Lowest level of a polyomino of 18 squares with free, hard and attractive walls

· A B C · ·
· D E F G ·
· H I J K ·
L M N O P Q
· · · R · ·

In the union of these 18 unit squares, a particle has the energy ∫|∇ψ|² + ∮αψ², so that ∂ψ/∂n + αψ = 0 on the boundary. Here α = −0.5 along the top of L; α = ∞ (hard, ψ = 0) along the left of L, the left of R and the right of Q; and α = 0 (free, or Neumann) on every other wall. Bound the lowest eigenvalue λ, in the continuum, and decide its sign. Then bound the probabilities of some well-occupied squares.

Bounds, including those on probabilities, are rounded outwards (lower ones down, upper ones up). Gaps and the probabilities' ranges come from the printed numbers.

Along a straight run of squares, the energy per unit probability is at least the lowest level of an interval with the same length and end coefficients.

direction | runs | length | α at the ends | level ≥
along x | ABC | 3 | 0, 0 | 0
along x | DEFG, HIJK | 4 | 0, 0 | 0
along x | LMNOPQ | 6 | ∞, ∞ | 0.2741
along x | R | 1 | 0, ∞ | 2.4674
along y | ADHM, BEIN | 4 | 0, 0 | 0
along y | CFJOR | 5 | 0, 0 | 0
along y | GKP | 3 | 0, 0 | 0
along y | L | 1 | −0.5, 0 | −0.5956
along y | Q | 1 | 0, 0 | 0

No square's two runs are cheaper than L's, so slicing gives λ ≥ −0.3215.

From above, try a piecewise bilinear ψ with these corner values:

 · 19 19 18 18  ·  ·
 · 18 18 17 16 15  ·
 · 15 15 14 13 13  ·
 0  9 10 10  9  7  0
 0  6  8  0  5  5  0
 ·  ·  ·  0  1  ·  ·

Summed over A to R, ∫|∇ψ|² = (6 + 12 + 16 + 54 + 60 + 60 + 40 + 184 + 124 + 102 + 160 + 360 + 52 + 376 + 354 + 64 + 226 + 94)/6 = 1172/3 and ∫ψ² = (12324 + 11670 + 10720 + 9828 + 9246 + 8130 + 7330 + 5494 + 5464 + 4812 + 4048 + 684 + 2476 + 1936 + 1464 + 1552 + 436 + 124)/36 = 48869/18. The integral of ψ² is 27 where α = −0.5. So λ ≤ 6789/48869 ≤ 0.1390.

Hersch's method gives each shared edge its own number p, and adds p∫ψ² over that edge to the energy on one side and −p∫ψ² on the other, which changes nothing in total. Each square then separates into intervals with these Robin coefficients at their ends (α at walls), and λ is at least the lowest square's level. The table gives each interval's two coefficients and its ground state, with rounded constants and coordinates measured within the square, and adds up the exact levels, each rounded down.

square | x ends: ground state | y ends: ground state | level ≥
A | (0, 0.01): cos(0.0998x) | (0.09, 0): cos(0.296(1−y)) | 0.0099 + 0.0873 = 0.0972
B | (−0.01, 0.03): cos(0.140x + 0.071) | (0.08, 0): cos(0.279(1−y)) | 0.0195 + 0.0779 = 0.0974
C | (−0.03, 0): cosh(0.174(1−x)) | (0.13, 0): cos(0.353(1−y)) | −0.0304 + 0.1245 = 0.0941
D | (0, 0.02): cos(0.141x) | (0.18, −0.09): cos(0.268y − 0.59) | 0.0198 + 0.0716 = 0.0914
E | (−0.02, 0.03): cos(0.0968x + 0.20) | (0.18, −0.08): cos(0.288y − 0.56) | 0.0093 + 0.0828 = 0.0921
F | (−0.03, 0.1): cos(0.256x + 0.12) | (0.18, −0.13): cos(0.162y − 0.84) | 0.0654 + 0.0261 = 0.0915
G | (−0.1, 0): cosh(0.322(1−x)) | (0.21, 0): cos(0.443(1−y)) | −0.1035 + 0.1960 = 0.0925
H | (0, −0.02): cosh(0.142x) | (0.37, −0.18): cos(0.341y − 0.83) | −0.0202 + 0.1159 = 0.0957
I | (0.02, 0.05): cos(0.263x − 0.076) | (0.25, −0.18): sin(0.156y + 0.56) | 0.0693 + 0.0244 = 0.0937
J | (−0.05, 0.11): cos(0.231x + 0.21) | (0.28, −0.18): cos(0.219y − 0.91) | 0.0534 + 0.0479 = 0.1013
K | (−0.11, 0): cosh(0.338(1−x)) | (0.56, −0.21): cos(0.456y − 0.89) | −0.1142 + 0.2078 = 0.0936
L | (∞, −0.75): sin(0.845x) | (0, −0.5): cosh(0.772y) | 0.7135 − 0.5956 = 0.1179
M | (0.75, −0.06): cos(0.722x − 0.80) | (0, −0.37): cosh(0.648y) | 0.5208 − 0.4205 = 0.1003
N | (0.06, 0.34): cos(0.608x − 0.098) | (0, −0.25): cosh(0.522y) | 0.3698 − 0.2723 = 0.0975
O | (−0.34, −0.05): cosh(0.653(1−x) − 0.077) | (1.4, −0.28): sin(0.724y + 0.48) | −0.4270 + 0.5248 = 0.0978
P | (0.05, 0.96): cos(0.883x − 0.057) | (0, −0.56): cosh(0.826y) | 0.7804 − 0.6819 = 0.0985
Q | (−0.96, ∞): sin(0.345(1−x)) | (0, 0): 1 | 0.1190
R | (∞, 0): sin(πx/2) | (0, −1.4): cosh(1.54y) | 2.4674 − 2.3594 = 0.1080

Hence λ ≥ 0.0914, set by D. Subdividing tightens this. Each row below uses the optimal p on its grid for the lower bound, and Rayleigh–Ritz with piecewise biquadratic functions for the upper one. The best trial state's kinetic energy is 0.118. Graded parts grow as 1:3:5:… from both ends.

parts per side | numbers p | functions | lower | upper | gap/kinetic energy | time
1 | 25 | 86 | 0.0955 | 0.1211 | 22% | 7 ms
2 equal | 122 | 318 | 0.1010 | 0.1175 | 14% | 20 ms
4 graded | 532 | 1214 | 0.1068 | 0.1142 | 6.3% | 40 ms
8 graded | 2216 | 4734 | 0.1098 | 0.1130 | 2.7% | 0.2 s
16 graded | 9040 | 18686 | 0.1111 | 0.1125 | 1.2% | 0.8 s

The attraction is too weak to pull λ below zero, which the printed certificate is the first to prove.

Add a potential ±v where the ground state has probability P. As a trial state it gives λ(±v) ≤ λ ± vP, so with λ ≤ 0.1125, Hersch's lower bounds on λ(+v) and λ(−v) confine P.

place | v | λ(+v) ≥ | λ(−v) ≥ | proved range of P | best trial state
A | 0.2 | 0.1313 | 0.0854 | 9.4% to 13.6% | 11.5%
B | 0.2 | 0.1316 | 0.0872 | 9.5% to 12.7% | 11.1%
C | 0.2 | 0.1301 | 0.0877 | 8.8% to 12.4% | 10.6%
D | 0.2 | 0.1282 | 0.0909 | 7.8% to 10.8% | 9.3%